A local average in the lattice gas on the bilayer triangular lattice with two types of bond

The infinite bilayer triangular lattice has sites A and B in each cell (x,y). With a bare letter meaning cell 0, the bonds of type 1 are the translates of A–A(1,0), A–A(0,1), A–A(1,−1), B–B(1,0), B–B(0,1) and B–B(1,−1); those of type 2 are the translates of A–B. Each site holds n = 0 or 1 particles. The Boltzmann weight has a factor (1/2)^(nᵢnⱼ) for each bond of type 1, (5/3)^(nᵢnⱼ) for each bond of type 2 and 5^nᵢ for each site. Bound ⟨nᵢ⟩ on site B, averaged over the lattice's symmetries, in any periodic Gibbs state.

Bounds are rounded outwards (lower ones down, upper ones up), and the gaps between them come from the printed numbers.

Averaging over lattice symmetries keeps a state Gibbs. In a Gibbs state any finite set of free sites has Boltzmann probabilities given its boundary (the Dobrushin–Lanford–Ruelle equations), but the boundary's distribution is unknown. So any quantity's average lies between its least and greatest conditional mean, and terms that average to zero by symmetry may be added to it first. The tables give these conditional means, with one boundary state for each distinct row of means, and in each ⟨X⟩ is the wanted average.

Let site 0 = A be free, with the boundary 1 = A(1,0), 2 = A(−1,0), 3 = A(0,1), 4 = A(0,−1), 5 = A(1,−1), 6 = A(−1,1), 7 = B. Take X = n₀, Y = (n₁ + n₂ + n₃ + n₄ + n₅ + n₆)/6 and V = n₇. By symmetry ⟨X⟩ = ⟨Y⟩ and ⟨Y⟩ = ⟨V⟩.
boundary | odds 0:1 | X | Y | V | X − (13/31)(X − Y) + (2/33)(Y − V) | X − (17/42)(X − Y) + (3/55)(Y − V)
0000000 | 1:5 | 5/6 | 0 | 0 | 0.484 | 0.496
0000001 | 3:25 | 25/28 | 0 | 1 | 0.4578 | 0.477
0000010 | 2:5 | 5/7 | 1/6 | 0 | 0.495 | 0.502
0000011 | 6:25 | 25/31 | 1/6 | 1 | 0.488 | 0.502
0000110 | 4:5 | 5/9 | 1/3 | 0 | 0.483 | 0.484
0000111 | 12:25 | 25/37 | 1/3 | 1 | 0.492 | 0.501
0001110 | 8:5 | 5/13 | 1/2 | 0 | 0.463 | 0.459
0001111 | 24:25 | 25/49 | 1/2 | 1 | 0.476 | 0.479
0011110 | 16:5 | 5/21 | 2/3 | 0 | 0.458 | 0.448
0011111 | 48:25 | 25/73 | 2/3 | 1 | 0.458 | 0.456
0111110 | 32:5 | 5/37 | 5/6 | 0 | 0.478 | 0.463
0111111 | 96:25 | 25/121 | 5/6 | 1 | 0.459 | 0.451
1111110 | 64:5 | 5/69 | 1 | 0 | 0.522 | 0.50244
1111111 | 192:25 | 25/217 | 1 | 1 | 0.486 | 0.473
X − (13/31)(X − Y) + (2/33)(Y − V) is least at 0000001, so ⟨X⟩ ≥ 0.4578. X − (17/42)(X − Y) + (3/55)(Y − V) is greatest at 1111110, so ⟨X⟩ ≤ 0.5025.

Using every such identity gives a linear program for the boundary states' probabilities. Each row below adds one set of free sites, which replaces any that it contains. Gaps are relative to |⟨nᵢ⟩|, which is 0.474 at the last row's midpoint.
region added | unknowns | ⟨nᵢ⟩ ≥ | ⟨nᵢ⟩ ≤ | gap | time
each single site | 26 | 0.462 | 0.486 | 5.1% | 0.01 s
A, A(0,1) | 312 | 0.4721 | 0.4762 | 0.86% | 0.08 s
A, B | 549 | 0.4723 | 0.4761 | 0.80% | 0.2 s
A, A(1,0), A(0,1) | 989 | 0.4732 | 0.4752 | 0.42% | 1 s

In row 2, the range is [0.1271, 0.8219] from one region and its own symmetries alone, [0.4619, 0.4919] with identities between single sites and [0.4668, 0.4808] with those between pairs. With the weight (1/2)^(nᵢnⱼ) changed to w^(nᵢnⱼ), row 2 gives [0.2968, 0.3222] at w = 1/5, [0.3688, 0.3804] at w = 1/3, [0.6022, 0.6052] at w = 2/3 and [0.7268, 0.7282] at w = 4/5.